Two-electron density-matrix bounds for singlet ScCl at 3.8 Å, (8e, 9o)

The bond is stretched from 2.23 to 3.8 Å. H is the Coulomb Hamiltonian of 8 electrons in the 9 natural orbitals of a ¹A₁ CASSCF/cc-pVDZ solution, with 15 inner orbitals (9 a₁, 3 b₁, 3 b₂) kept full. This finite model is defined by its integrals in double precision, and its lower bounds say nothing about the continuum.

Orbitals (C2v labels; outer means beyond the valence shells):
1 (a₁): Cl 3sσ
2 (b₁), 3 (b₂): Cl 3pπ
4 (a₁): Cl 3pσ
5 (a₁): outer Cl dσ
6 (b₁), 7 (b₂): outer Cl dπ
8 (a₁), 9 (a₂): outer Cl dδ

The determinant Φ with occupations |222200000⟩ lies at −1219.1943 hartree. E is H's lowest singlet eigenvalue, in millihartree (mEh) from there, and −E will be called the correlation energy. How closely does each positivity condition bound E, and what does it forbid?

Energy bounds are rounded outwards (lower ones down, upper ones up). The gaps and percentages that follow come from the printed numbers, and are rounded down where marked ≥.

⟨H⟩ is linear in the one- and two-electron density matrices (the moments), so its minimum under conditions that every state obeys is a lower bound, here certified in interval arithmetic. The minimizing moments are called the optimum. With annihilators a, occupations n = a†a and their total N, ⟨B†B⟩ ≥ 0 for any linear combination B of monomials aa (D), a†a† (Q) or a†a (G). For aaa (T1) or a†aa (T2), the three-electron terms cancel in ⟨B†B + BB†⟩ ≥ 0. The moments are spin-invariant, and obey the sum rules ⟨X(N − 8)⟩ = ⟨XS_z⟩ = 0 for X = 1 or a†a. So the 8 electrons form 10 singlet and 18 triplet pairs, and the 10 holes 15 and 30. The 498 distinct moments fill blocks of these sizes.
operators | A₁ | A₂ | B₁ | B₂
D, Q, spin 0 | 17 | 8 | 10 | 10
D, Q, spin 1 | 8 | 8 | 10 | 10
G, spin 0 | 25 | 16 | 20 | 20
G, spin 1 | 25 | 16 | 20 | 20
T1, spin 1/2 | 64 | 56 | 60 | 60
T1, spin 3/2 | 16 | 24 | 22 | 22
T2, spin 1/2 | 196 | 169 | 182 | 182
T2, spin 3/2 | 80 | 80 | 82 | 82

H couples Φ by V = 169 mEh to a function with occupations |211200011⟩ that lies Δ = 2337 above it, so those two alone reach about Δ/2 − √(V² + Δ²/4) = −12. Full CI (1,380 ¹A₁ functions) gives a state Ψ with the leading weights |222200000⟩ 0.966, |211200011⟩ 0.0033, |212111000⟩ 0.0030, |221110100⟩ 0.0030, |222020000⟩ 0.0026, |211201100⟩ 0.0019 and occupations 1.998, 1.978, 1.978, 1.978, 0.015, 0.013, 0.013, 0.013, 0.013. Ψ proves E ≤ −88.948 and is numerically exact, so a lower bound's gap to that is its own slack. Among cheaper upper bounds, CISD (68 functions) gives −86.4, CISDT (280 functions) gives −87.06 and CISDTQ (723 functions) gives −88.925.

In the ladder, Pauli caps each spin orbital at one electron. An eigenvalue is the least value of a condition's mean square over B with coefficients of norm 1, and the last column has those below −10⁻⁵ of the next two conditions, at each optimum.
conditions | E ≥ | gap | gap over −E | seconds | eigenvalues
D | −3725 | 3636.052 | 4088% | 0.2 | Q −1.8, G −4.9
D+Pauli | −2367 | 2278.052 | 2561% | 0.2 | Q −0.98, G −3.2
DQ | −498 | 409.052 | 460% | 0.3 | G −0.46, T1 −0.14
DG | −116.9 | 27.952 | 31% | 0.4 | Q −0.024, T1 −0.020
DQG | −106.14 | 17.192 | 19% | 0.4 | T1 −0.0039, T2 −0.0063
DQG+T1 | −95.42 | 6.472 | 7.3% | 1.0 | T2 −0.0018
DQG+T2 | −89.200 | 0.252 | 0.28% | 5.4 | –
DQG+T1+T2 | −89.200 | 0.252 | 0.28% | 8.7 | –

D alone lets orbital 1 [Cl 3sσ] hold 3.65 electrons, and Pauli closes 37% of the D gap.

The D+Pauli optimum violates Q, for example on orbitals 1 [Cl 3sσ] and 2 [Cl 3pπ]. Take B₁ = a†₂↑a†₂↓ and B₂ = a†₁↑a†₁↓.
rounded mean of | Ψ | D+Pauli
B₁†B₁ = (1−n₂↑)(1−n₂↓) = 1 − n₂↑ − n₂↓ + n₂↑n₂↓ | 0.005 | 1.477
B₂†B₂ = (1−n₁↑)(1−n₁↓) = 1 − n₁↑ − n₁↓ + n₁↑n₁↓ | 0.001 | 1.043
B₁†B₂ = a₂↓a₂↑a†₁↑a†₁↓ = a†₁↑a†₁↓a₂↓a₂↑ | 0.002 | −2.202
In the last column the cross term's size exceeds the Cauchy–Schwarz limit √(1.477×1.043) = 1.241. For B = B₁ + B₂, ⟨B†B⟩ = 1.477 + 1.043 − 2×2.202 = −1.884, against 0.010 in Ψ. In all, Q closes 82% of the D+Pauli gap. Imposing this 2×2 block alone gives E ≥ −2313, or 2.9% of the gain from Q. All of Q on these 2 orbitals gives E ≥ −2213, or 8.2% of that gain.

The DQ optimum violates G, for example on orbitals 5 [outer Cl dσ] and 6 [outer Cl dπ]. Take B₁ = a†₆↓a₅↓ and B₂ = a†₅↑a₆↑.
rounded mean of | Ψ | DQ
B₁†B₁ = n₅↓(1−n₆↓) = n₅↓ − n₅↓n₆↓ | 0.007 | 0.013
B₂†B₂ = (1−n₅↑)n₆↑ = n₆↑ − n₅↑n₆↑ | 0.006 | −0.006
B₁†B₂ = a†₅↓a₆↓a†₅↑a₆↑ = a†₅↑a†₅↓a₆↓a₆↑ | 0.002 | 0.044
The last column's −0.006 for B₂ is already impossible, and the cross term makes it worse. For B = B₁ − B₂, ⟨B†B⟩ = 0.013 − 0.006 − 2×0.044 = −0.081, against 0.009 in Ψ. In all, G closes 96% of the DQ gap. Imposing this 2×2 block alone gives E ≥ −493, or 1.3% of the gain from G. All of G on these 2 orbitals gives E ≥ −491, or 1.8% of that gain.

The DG optimum violates Q, for example on orbitals 1 [Cl 3sσ], 4 [Cl 3pσ] and 5 [outer Cl dσ]. Take B₁ = a†₅↑a†₅↓, B₂ = a†₄↑a†₄↓ and B₃ = a†₁↑a†₁↓.
rounded mean of | Ψ | DG
B₁†B₁ = (1−n₅↑)(1−n₅↓) = 1 − n₅↑ − n₅↓ + n₅↑n₅↓ | 0.9879 | 0.9882
B₂†B₂ = (1−n₄↑)(1−n₄↓) = 1 − n₄↑ − n₄↓ + n₄↑n₄↓ | 0.0049 | 0.0064
B₃†B₃ = (1−n₁↑)(1−n₁↓) = 1 − n₁↑ − n₁↓ + n₁↑n₁↓ | 0.0010 | 0.0045
B₁†B₂ = a₅↓a₅↑a†₄↑a†₄↓ = a†₄↑a†₄↓a₅↓a₅↑ | −0.0509 | −0.0798
B₁†B₃ = a₅↓a₅↑a†₁↑a†₁↓ = a†₁↑a†₁↓a₅↓a₅↑ | −0.0134 | −0.0439
B₂†B₃ = a₄↓a₄↑a†₁↑a†₁↓ = a†₁↑a†₁↓a₄↓a₄↑ | 0.0018 | −0.0008
For B = B₁ + 7B₂ + 5B₃, the last column gives ⟨B†B⟩ = 0.9882 + 49×0.0064 + 25×0.0045 − 14×0.0798 − 10×0.0439 − 70×0.0008 = −0.1979, against 0.5324 in Ψ. In all, Q closes 38% of the DG gap. Imposing this 3×3 block alone gains next to nothing. All of Q on these 3 orbitals gains next to nothing.

The DQG optimum violates T1, for example on orbitals 2, 3 [Cl 3pπ], 4 [Cl 3pσ], 6 [outer Cl dπ] and 9 [outer Cl dδ]. Take B₁ = a₆↑a₄↑a₂↑ and B₂ = a₉↑a₃↑a₂↑ (braces are anticommutators).
rounded mean of | Ψ | DQG
{B₁†, B₁} = n₂↑n₄↑n₆↑ + (1−n₂↑)(1−n₄↑)(1−n₆↑) = 1 − n₂↑ − n₄↑ − n₆↑ + n₂↑n₄↑ + n₂↑n₆↑ + n₄↑n₆↑ | 0.0006 | 0.0005
{B₂†, B₂} = n₂↑n₃↑n₉↑ + (1−n₂↑)(1−n₃↑)(1−n₉↑) | 0.0007 | 0.0004
{B₁†, B₂} = [n₂↑ + (1−n₂↑)]a†₄↑a†₆↑a₉↑a₃↑ = a†₄↑a†₆↑a₉↑a₃↑ | 0.0004 | 0.0009
In the last column the cross term's size exceeds the Cauchy–Schwarz limit √(0.0005×0.0004) = 0.0004. For B = B₁ − B₂, ⟨B†B + BB†⟩ = 0.0005 + 0.0004 − 2×0.0009 = −0.0009, against 0.0005 in Ψ. In all, T1 closes 62% of the DQG gap. Imposing this 2×2 block alone gives E ≥ −106.11, or 0.3% of the gain from T1. All of T1 on these 5 orbitals gives E ≥ −106.11, or 0.3% of that gain.

The DQG optimum violates T2, for example on orbitals 2, 3 [Cl 3pπ], 4 [Cl 3pσ], 5 [outer Cl dσ] and 8 [outer Cl dδ]. Take B₁ = n₂↑a₄↑, B₂ = n₃↑a₄↑ and B₃ = a†₈↑a₅↑a₄↑.
rounded mean of | Ψ | DQG
{B₁†, B₁} = n₂↑n₄↑ + n₂↑(1−n₄↑) = n₂↑ | 0.9890 | 0.9873
{B₂†, B₂} = n₃↑n₄↑ + n₃↑(1−n₄↑) | 0.9890 | 0.9873
{B₃†, B₃} = n₄↑n₅↑(1−n₈↑) + (1−n₄↑)(1−n₅↑)n₈↑ | 0.0027 | 0.0003
{B₁†, B₂} = n₂↑n₃↑n₄↑ + n₂↑n₃↑(1−n₄↑) = n₂↑n₃↑ | 0.9795 | 0.9786
{B₁†, B₃} = [n₂↑n₄↑ + n₂↑(1−n₄↑)]a†₈↑a₅↑ = n₂↑a†₈↑a₅↑ | 0.0018 | 0.0026
{B₂†, B₃} = [n₃↑n₄↑ + n₃↑(1−n₄↑)]a†₈↑a₅↑ = n₃↑a†₈↑a₅↑ | −0.0018 | −0.0026
For B = B₁ − B₂ − 3B₃, the last column gives ⟨B†B + BB†⟩ = 0.9873 + 0.9873 + 9×0.0003 − 2×0.9786 − 6×0.0026 − 6×0.0026 = −0.0111, against 0.0217 in Ψ. In all, T2 closes 99% of the DQG gap. Imposing this 3×3 block alone gains next to nothing. All of T2 on these 5 orbitals gives E ≥ −106.10, or 0.2% of the gain from T2.

The DQG+T1 optimum violates T2, for example on orbitals 2, 3 [Cl 3pπ], 4 [Cl 3pσ], 5 [outer Cl dσ], 6 [outer Cl dπ] and 8, 9 [outer Cl dδ]. Take B₁ = a†₅↓a₆↑a₄↑, B₂ = a†₈↓a₉↑a₃↑, B₃ = a†₄↓a₄↑a₂↑ and B₄ = a†₈↓a₈↑a₂↑, with {B₁†, B₂} = {B₁†, B₄} = {B₂†, B₃} = 0.
rounded mean of | Ψ | DQG+T1
{B₁†, B₁} = n₄↑(1−n₅↓)n₆↑ + (1−n₄↑)n₅↓(1−n₆↑) = n₅↓ − n₄↑n₅↓ + n₄↑n₆↑ − n₅↓n₆↑ | 0.00520 | 0.00572
{B₂†, B₂} = n₃↑(1−n₈↓)n₉↑ + (1−n₃↑)n₈↓(1−n₉↑) | 0.00418 | 0.00486
{B₃†, B₃} = n₂↑n₄↑(1−n₄↓) + (1−n₂↑)(1−n₄↑)n₄↓ | 0.00595 | 0.00383
{B₄†, B₄} = n₂↑n₈↑(1−n₈↓) + (1−n₂↑)(1−n₈↑)n₈↓ | 0.00212 | 0.00159
{B₁†, B₃} = −[n₄↑ + (1−n₄↑)]a†₄↓a†₆↑a₅↓a₂↑ = −a†₄↓a†₆↑a₅↓a₂↑ | 0.00370 | 0.00393
{B₂†, B₄} = [(1−n₈↓) + n₈↓]a†₃↑a†₉↑a₈↑a₂↑ = a†₃↑a†₉↑a₈↑a₂↑ | −0.00223 | −0.00233
{B₃†, B₄} = [n₂↑ + (1−n₂↑)]a†₄↑a†₈↓a₈↑a₄↓ = a†₄↑a†₈↓a₈↑a₄↓ | 0.00042 | 0.00099
For B = 2B₁ + 2B₂ − 3B₃ + 4B₄, the last column gives ⟨B†B + BB†⟩ = 4×0.00572 + 4×0.00486 + 9×0.00383 + 16×0.00159 − 12×0.00393 − 16×0.00233 − 24×0.00099 = −0.00597, against 0.03483 in Ψ. In all, T2 closes 96% of the DQG+T1 gap. Imposing this 4×4 block alone gains next to nothing. All of T2 on these 7 orbitals gives E ≥ −94.17, or 20% of the gain from T2.

The optima's moments, here and above, are uncertified. In this selection, n with no arrow counts both spins, and S is an orbital's spin.
rounded mean of | Ψ | DQG+T1+T2 | DQG+T1 | DQG | DQ
n₁ | 1.998 | 1.998 | 1.995 | 1.990 | 1.962
n₂, n₃ | 1.978 | 1.978 | 1.976 | 1.975 | 1.866
n₄ | 1.978 | 1.977 | 1.976 | 1.975 | 1.862
n₅ | 0.015 | 0.016 | 0.017 | 0.019 | 0.121
n₆, n₇ | 0.013 | 0.014 | 0.015 | 0.016 | 0.083
n₈, n₉ | 0.013 | 0.013 | 0.014 | 0.017 | 0.079
a†₅↑a†₅↓a₄↓a₄↑ | −0.051 | −0.051 | −0.058 | −0.069 | −0.239
a†₆↑a†₆↓a₂↓a₂↑ | −0.035 | −0.035 | −0.041 | −0.041 | −0.149
a†₈↑a†₈↓a₂↓a₂↑ | −0.034 | −0.034 | −0.041 | −0.042 | −0.132
S₄·S₅ | −0.004 | −0.004 | −0.004 | −0.004 | −0.001

So −89.200 ≤ E ≤ −88.948. CISD provably holds at least 86.4/106.14 ≥ 81.4% of the correlation energy by DQG, and 86.4/89.200 ≥ 96.8% by DQG+T1+T2.